Beyond T2 with three-electron density matrices: the nitrite ion (NO₂⁻) with N–O1 at 1.8 Å, (8e, 7o)

The model geometry is C2v, with these bond lengths in Å: each N–O 1.25. Angle: O1–N–O2 117°. From there N–O1 is set to 1.8 Å, the pieces moving rigidly. H is the Coulomb Hamiltonian of 8 electrons in the 7 natural orbitals of a ¹A′ CASSCF/def2-SVP solution, with 8 inner orbitals (8 a′) kept full. This finite model is defined by its integrals in double precision, and its lower bounds say nothing about the continuum.

Orbitals (Cs labels; main atomic weights):
1 (a′): σ(N–O2); O2 2p 55%, N 2p 41%
2 (a″): π(N–O); N 2p 45%, O2 2p 44%
3 (a″): nonbonding π; O1 2p 74%, O2 2p 24%
4 (a′): σ(N–O1); O1 2p 51%, N 2p 43%
5 (a′): σ*(N–O1); O1 2p 46%, N 2p 41%
6 (a″): π*(N–O); N 2p 53%, O2 2p 31%
7 (a′): σ*(N–O2); N 2p 41%, O2 2p 31%

The determinant Φ with occupations |2222000⟩ lies at −203.7333 hartree. E is H's lowest singlet eigenvalue, in millihartree (mEh) from there, and −E will be called the correlation energy. How much of the gap that the two-electron conditions leave do the four three-electron conditions close, and which of them matter?

Energy bounds are rounded outwards (lower ones down, upper ones up). The gaps and percentages that follow come from the printed numbers, except the last sentence's shares, which are rounded to add up to 100%.

⟨H⟩ is linear in the one- and two-electron density matrices (the moments), so its minimum under conditions that every state obeys is a lower bound, here certified in interval arithmetic. The minimizing moments are called the optimum. With annihilators a, occupations n = a†a and their total N, ⟨B†B⟩ ≥ 0 for any linear combination B of monomials aa (D), a†a† (Q) or a†a (G). For aaa (T1) or a†aa (T2), the three-electron terms cancel in ⟨B†B + BB†⟩ ≥ 0. The moments are spin-invariant, and obey the sum rules ⟨X(N − 8)⟩ = ⟨XS_z⟩ = 0 for X = 1 or a†a.

Full CI (254 ¹A′ functions) gives a state Ψ with the leading weights |2222000⟩ 0.839, |2220200⟩ 0.044, |2211110⟩ 0.034, |2202020⟩ 0.020, |2022020⟩ 0.013, |2121110⟩ 0.011. Ψ proves E ≤ −206.4637 and is numerically exact, so a lower bound's gap to that is its own slack. With two-electron moments alone:
conditions | E ≥ | gap | gap over −E | seconds
DQG | −229.0 | 22.5363 | 11% | 0.2
DQG+T1 | −220.39 | 13.9263 | 6.7% | 0.4
DQG+T1+T2 | −213.24 | 6.7763 | 3.3% | 2.1

T1 and T2 each ask only that a sum of two squares be positive. With three-electron moments as further unknowns, each square can be held positive alone: ⟨B†B⟩ ≥ 0 for B of type aaa (D3) and a†a†a† (Q3), which add up to T1, and a†aa (E3) and a†a†a (F3), which add up to T2. The sum rules, now also with X = a†a†aa, tie the 56 electron triples to the 28 pairs. The unknowns grow from 353 to 3,871, and the new conditions are matrices of these sizes, by spatial symmetry.
operators | a′ | a″
D3, Q3, spin 1/2 | 56 | 56
D3, Q3, spin 3/2 | 16 | 19
E3, F3, spin 1/2 | 172 | 171
E3, F3, spin 3/2 | 72 | 75

Each line below adds some of them to DQG+T1+T2. An eigenvalue is the least value of a condition's mean square over B with coefficients of norm 1, and the last column has those below −10⁻⁵ of the conditions left out, at the optimum found. That optimum is uncertified. Its three-electron moments do not enter ⟨H⟩ and need not be unique, so one violated inequality can sometimes be mended at no cost, even where the whole condition cannot.
added | E ≥ | gap over −E | share of the DQG+T1+T2 gap closed | seconds | eigenvalues
D3 and Q3 | −213.24 | 3.3% | 0% | 68 | E3 −0.030, F3 −0.030
E3 | −208.75 | 1.1% | 66% | 62 | Q3 −0.0050, F3 −0.0053
F3 | −206.714 | 0.12% | 96% | 65 | D3 −0.00063, Q3 −0.00015, E3 −0.0011
E3 and F3 | −206.5840 | 0.058% | 98% | 60 | Q3 −0.00014
all four | −206.5233 | 0.029% | 99.1% | 89 | –

With D3 and Q3, the optimum violates F3, for example on orbitals 3 [nonbonding π], 4 [σ(N–O1)], 6 [π*(N–O)] and 7 [σ*(N–O2)]. Take B₁ = a†₃↑a†₆↑a₇↑ and B₂ = a†₄↑a†₄↓a₇↓.
rounded mean of | Ψ | optimum
B₁†B₁ = (1−n₃↑)(1−n₆↑)n₇↑ = n₇↑ − n₃↑n₇↑ − n₆↑n₇↑ + n₃↑n₆↑n₇↑ | 0.0001 | 0.0002
B₂†B₂ = (1−n₄↑)(1−n₄↓)n₇↓ | 0.0009 | −0.0001
B₁†B₂ = a†₇↑a₆↑a₃↑a†₄↑a†₄↓a₇↓ = a†₄↑a†₄↓a†₇↑a₇↓a₆↑a₃↑ | 0.0000 | 0.0007
The last column's −0.0001 for B₂ is already impossible, and the cross term makes it worse. For B = B₁ − B₂, ⟨B†B⟩ = 0.0002 − 0.0001 − 2×0.0007 = −0.0013, against 0.0010 in Ψ. T2 lets this pass, because the optimum's ⟨BB†⟩ is about 0.90, which makes up for it. Imposing this 2×2 block alone gains next to nothing.

With E3, the optimum violates F3, for example on orbitals 2 [π(N–O)] and 3 [nonbonding π]. For B = a†₂↑a†₃↑a₃↓, B†B = (1−n₂↑)(1−n₃↑)n₃↓ = n₃↓ − n₂↑n₃↓ − n₃↑n₃↓ + n₂↑n₃↑n₃↓ has the rounded mean 0.0000 in Ψ, but −0.0003 in that optimum. T2 lets this pass, because the optimum's ⟨BB†⟩ is about 0.023, which makes up for it. Imposing this inequality alone gains next to nothing.

The optima can be compared with Ψ. In this selection, n with no arrow counts both spins, and S is an orbital's spin.
rounded mean of | Ψ | all four | DQG+T1+T2 | DQG
n₁ | 1.968 | 1.968 | 1.967 | 1.963
n₂ | 1.941 | 1.941 | 1.939 | 1.929
n₃ | 1.903 | 1.903 | 1.868 | 1.855
n₄ | 1.849 | 1.849 | 1.824 | 1.804
n₅ | 0.154 | 0.154 | 0.178 | 0.207
n₆ | 0.153 | 0.153 | 0.190 | 0.204
n₇ | 0.031 | 0.031 | 0.032 | 0.037
a†₅↑a†₅↓a₄↓a₄↑ | −0.204 | −0.204 | −0.208 | −0.233
a†₆↑a†₆↓a₃↓a₃↑ | −0.135 | −0.135 | −0.145 | −0.162
a†₆↑a†₆↓a₂↓a₂↑ | −0.116 | −0.116 | −0.110 | −0.129
S₄·S₅ | −0.036 | −0.036 | −0.037 | −0.042
S₃·S₆ | −0.027 | −0.028 | −0.040 | −0.037

So −206.5233 ≤ E ≤ −206.4637. The three-electron conditions divide the gap by about 6.7763/0.0596 = 114, for 42 times the run time. What is left is the sum of the certificate's squares in Ψ. In the one found, before rounding, F3 holds 55%, E3 holds 38% and Q3 holds 7%.